Certifying the spin gap of a C₂₂H₁₆ dication with four hexagons in the Hubbard model

The neutral parent is C₂₂H₁₆, with the SMILES c1ccc(-c2ccc3cc(-c4ccccc4)ccc3c2)cc1. Its 22 carbons, numbered in that order, have one π orbital each, and the 25 bonds are 1–2–…–16, 17–18–19–20, 21–22, 1–22, 4–21, 5–20, 8–19, 10–17 and 11–16. The Hamiltonian is H = −t Σ hᵢⱼ + U Σ nᵢ↑nᵢ↓, where hᵢⱼ = Σσ (c†ᵢσ cⱼσ + h.c.) hops along a bond. Here t = 1 and U = 1, so energies are in units of t.

For 20 π electrons in this finite lattice model, E(M) is the lowest energy with Sᶻ = M, that is, with total spin at least M. Is the ground state a singlet, and by what margin?

Bounds are rounded outwards (lower ones down, upper ones up). Gaps and ratios come from the rounded numbers.

The Hückel levels are ±2.422, ±2.218, ±2.028, ±1.675, ±1.357, ±1.332, ±1 (twice), ±0.890, ±0.790 and ±0.518, so 20 free electrons close a shell below a gap of 0.272.

Free electrons have −29.42 at M = 0 and −29.15 at M = 1. With the interaction, matrix-product states of bond dimension 200 give E(0) ≤ −25.183 and E(1) ≤ −24.975.

The trial states suggest Δ = E(1) − E(0) ≈ 0.208, but a positive lower bound on Δ needs a lower bound on E(1) above −25.183. We minimize ⟨H⟩ over moments for which ⟨A†B⟩ is a positive semidefinite matrix, and verify the dual solution in interval arithmetic. The sector enters as ⟨A†Z⟩ = 0 for Z = Σnᵢ − 20 and, for M = 1, the total Sᶻ − 1. Moments are averaged over the eight permutations of the atoms that preserve H. Rung 0 draws A and B from 1, cᵢσ, nᵢ, nᵢ↑nᵢ↓, cᵢ↑cᵢ↓ and the spins Sᵢ, and each later rung adds a family, all together with adjoints, spin-rotated images and i ↔ j.

rung | added | moments | seconds | E(0) ≥ | E(1) ≥ | Δ ≥ | Δ ≤
0 | – | 595 and 1086 | 2.4 | −29.422 | −29.150 | −3.967 | 4.447
1 | nᵢ↓cᵢ↑ on the 22 atoms | 836 and 1568 | 3.9 | −25.720 | −25.422 | −0.239 | 0.745
2 | Sᶻᵢcⱼ↑ + S⁻ᵢcⱼ↓ on the 25 bonds | 1828 and 3590 | 29 | −25.407 | −25.192 | −0.009 | 0.432

No rung proves Δ > 0: the last leaves 0.217 between the bounds on E(1), which is 1.0 times the expected gap. The differences of each rung's two lower bounds, 0.298 and 0.215 from rung 1 on, are only estimates. At rung 1, a rotation-invariant mixture with only ⟨S²⟩ ≥ 2 has 836 moments and gives E(1) ≥ −25.720, a loss of 0.298.

Some uncertified moments at rung 2, beside the symmetry-averaged trial states', are:

moment | M = 0, optimum | M = 0, trial | M = 1, optimum | M = 1, trial
⟨Sᶻ₁⟩ | 0.000 | 0.000 | 0.054 | 0.047
⟨Sᶻ₂⟩ | 0.000 | 0.000 | 0.007 | −0.002
⟨Sᶻ₃⟩ | 0.000 | 0.000 | 0.034 | 0.028
⟨Sᶻ₄⟩ | 0.000 | 0.000 | 0.035 | 0.028
⟨Sᶻ₅⟩ | 0.000 | 0.000 | 0.040 | 0.043
⟨Sᶻ₆⟩ | 0.000 | 0.000 | 0.087 | 0.115
⟨Sᶻ₇⟩ | 0.000 | 0.000 | 0.074 | 0.083
⟨Sᶻ₈⟩ | 0.000 | 0.000 | 0.028 | 0.035
⟨h₁₂⟩ | 1.237 | 1.243 | 1.231 | 1.250
⟨h₂₃⟩ | 1.370 | 1.386 | 1.361 | 1.376
⟨h₃₄⟩ | 1.086 | 1.084 | 1.095 | 1.118
⟨h₄₅⟩ | 0.934 | 0.949 | 0.889 | 0.875
⟨h₅₆⟩ | 1.119 | 1.141 | 1.065 | 1.043
⟨h₅,₂₀⟩ | 0.975 | 0.906 | 1.114 | 1.147
⟨h₆₇⟩ | 1.360 | 1.414 | 1.236 | 1.187
⟨h₇₈⟩ | 0.990 | 0.925 | 1.111 | 1.147

For other values of U the first rungs give these lower bounds on Δ.

U | E(0) ≤ | E(1) ≤ | difference | rung 1 | rung 2
2 | −21.636 | −21.452 | 0.184 | −1.083 | −0.448
4 | −16.495 | −16.302 | 0.193 | −2.513 | −1.307
8 | −11.439 | −11.309 | 0.130 | −3.704 | −2.033
16 | −8.153 | −8.083 | 0.070 | −4.062 | −2.089